How much frustration a ferromagnet on a bond-depleted simple cubic lattice survives, J = (−1, −0.25, J₃, −1)

Spins 1/2 sit on an infinite simple cubic lattice with 2/9 of its bonds removed. Its 3D cell has six sites (A1 to A4, B1, B2), and A2(−1,0,0) is A2 shifted by (−1,0,0) cells. Each cell's 14 bonds form four symmetry classes:
class 1, J₁ = −1: A1–A2, A1–A2(−1,0,0), A3–A4, A3–A4(−1,0,0) (making chains)
class 2, J₂ = −0.25: A1–B2(−1,−1,0), A2–B1(−1,0,1), A3–B1, A4–B2(0,0,1) (making three-site paths)
class 3, J₃ > 0: B1–B2, B1–B2(0,−1,0) (making chains)
class 4, J₄ = −1: A1–A3, A1–A3(0,−1,0), A2–A4, A2–A4(0,−1,0) (making chains)
H = Σ J Sᵢ·Sⱼ counts each bond once, with ħ = 1. Bound J₃*, the largest J₃ at which the fully polarized state is a ground state.

Bounds are rounded outwards (lower ones down, upper ones up). Gaps and percentages come from the printed bounds.

Let p₁, p₂, p₃, p₄ average the singlet projector Π = 1/4 − S·S by class. A cell's energy exceeds the polarized state's by 4p₁ + p₂ − 2J₃p₃ + 4p₄. Three spins obey aΠ₁₂ + bΠ₂₃ ≥ Π₁₃/(1/a + 1/b) for a, b > 0, like conductances in series. The path B1–A3–A4–A3(1,0,0)–A1(1,1,0)–B2 spans a class-3 bond. Sharing each ferromagnetic coupling among that path's symmetry copies gives 1 to each of its two class-1 bonds, 1/4 to each of its two class-2 bonds and 2 to its one class-4 bond. So J₃* ≥ 1/(2 × 1 + 2 × 4 + 1/2) = 2/21.

To test a magnon, tilt the spins by small angles proportional to u = 1, −1, 1, −1, 9, −9 on A1, A2, A3, A4, B1, B2, changing sign with each step along the first axis. A bond's Π is then proportional to (Δu)², and by class Σ(Δu)² is 2 × 2² = 8, 4 × 8² = 256, 2 × 18² = 648 and 0. So J₃* ≤ (8 + 0.25 × 256)/648 = 1/9 < 0.112.

Each of these optimized states lies below the polarized one for J₃ over its entry, by interval arithmetic.
state | J₃* ≤
one magnon, with Bloch phases (86°, 0°, −137°) per cell | 0.104
18 unentangled spins, repeated by (2,0,−1) (1,0,1) (0,1,0), with p₃ = 0.10 | 0.112
one 16-site and two 4-site clusters, repeated by (2,0,0) (1,0,−1) (1,−2,−1), with p₃ = 0.10 | 0.116
one 16-site and two 4-site clusters joined by five 4-site gates, repeated by (2,0,0) (1,0,−1) (1,−2,−1), with p₃ = 0.13 | 0.116
A search for compact bound states of two, three or four magnons found none that beats one magnon.

Spread the coefficients of 4p₁ + p₂ − 2J₃p₃ + 4p₄ over a cluster to make an operator W, perhaps with added terms whose weights cancel over equivalent places. If W ≥ 0, then summing its symmetry copies shows that no state lies below the polarized one, so J₃* ≥ J₃. Here are four of 38 clusters tried with tuned weights, each the best trade-off of bound and simplicity in its size range:
I, a hexagon with two of its 14 neighbours: A1, A2, B1(−1,0,1), B2(−1,0,1), A4(−1,0,0), A3, A1(0,1,1), A3(−1,0,1)
II, a class-3 bond with four of its six neighbours and four further sites: B1, B2, A3, A4(0,0,−1), A1(1,1,0), A2(1,0,−1), A4, A2(0,1,0), A1(1,0,−1), A3(1,0,−1)
III, B1 with its four neighbours and eight further sites: B1, A3, A2(1,0,−1), B2, B2(0,−1,0), A4, A1(1,0,−1), A2(0,0,−1), A3(1,0,0), A1(1,0,0), A4(0,0,−1), A1(1,1,0), A4(0,−1,−1)
IV, a class-3 bond with four of its six neighbours and eight further sites: B1, B2, A3, A4(0,0,−1), A1(1,1,0), A2(1,0,−1), A4, A2(0,1,0), A1(1,0,−1), A3(1,0,−1), A1(0,1,0), A2(0,0,−1), A3(1,0,0), A4(1,0,−1)
The table has the best J₃ at which a search by Newton's method certified each, to 0.001, with the number of free weights in brackets.
cluster | sites | equal weights | tuned weights | added pair terms | added four-site terms | gap relative to 0.104 | seconds
I | 8 | 0.054 | 0.095 (1) | 0.095 (3) | 0.095 (13) | 8.7% | 0.6
II | 10 | 0.095 | none free | none free | none free | 8.7% | 0.2
III | 13 | 0.086 | 0.095 (2) | 0.095 (4) | not run | 8.7% | 2
IV | 14 | 0.094 | 0.095 (2) | 0.098 (3) | not run | 5.8% | 3

At J₃ = 0.095, number the sites of I from 1 to 8 and share out these weights evenly:
Π, class 1, total 4: 4 over 1–2, 5–6
Π, class 2, total 1: 0.999 over 2–3, 4–5; 0.001 over 3–8, 4–7
Π, class 3, total −0.19: −0.19 over 3–4
Π, class 4, total 4: 4 over 1–6
Interval Cholesky factorization proves W ≥ 0.00011 outside the polarized multiplet, where it vanishes, so J₃* ≥ 0.095.

The best lower bound is the table's entry for IV with added pair terms, whose certificate isn't printed. So 0.098 ≤ J₃* ≤ 0.104. Cluster IV closes 32% of the distance from 2/21 to 0.104. No state tried beats the single magnon's 0.104, but the bounds leave room for one.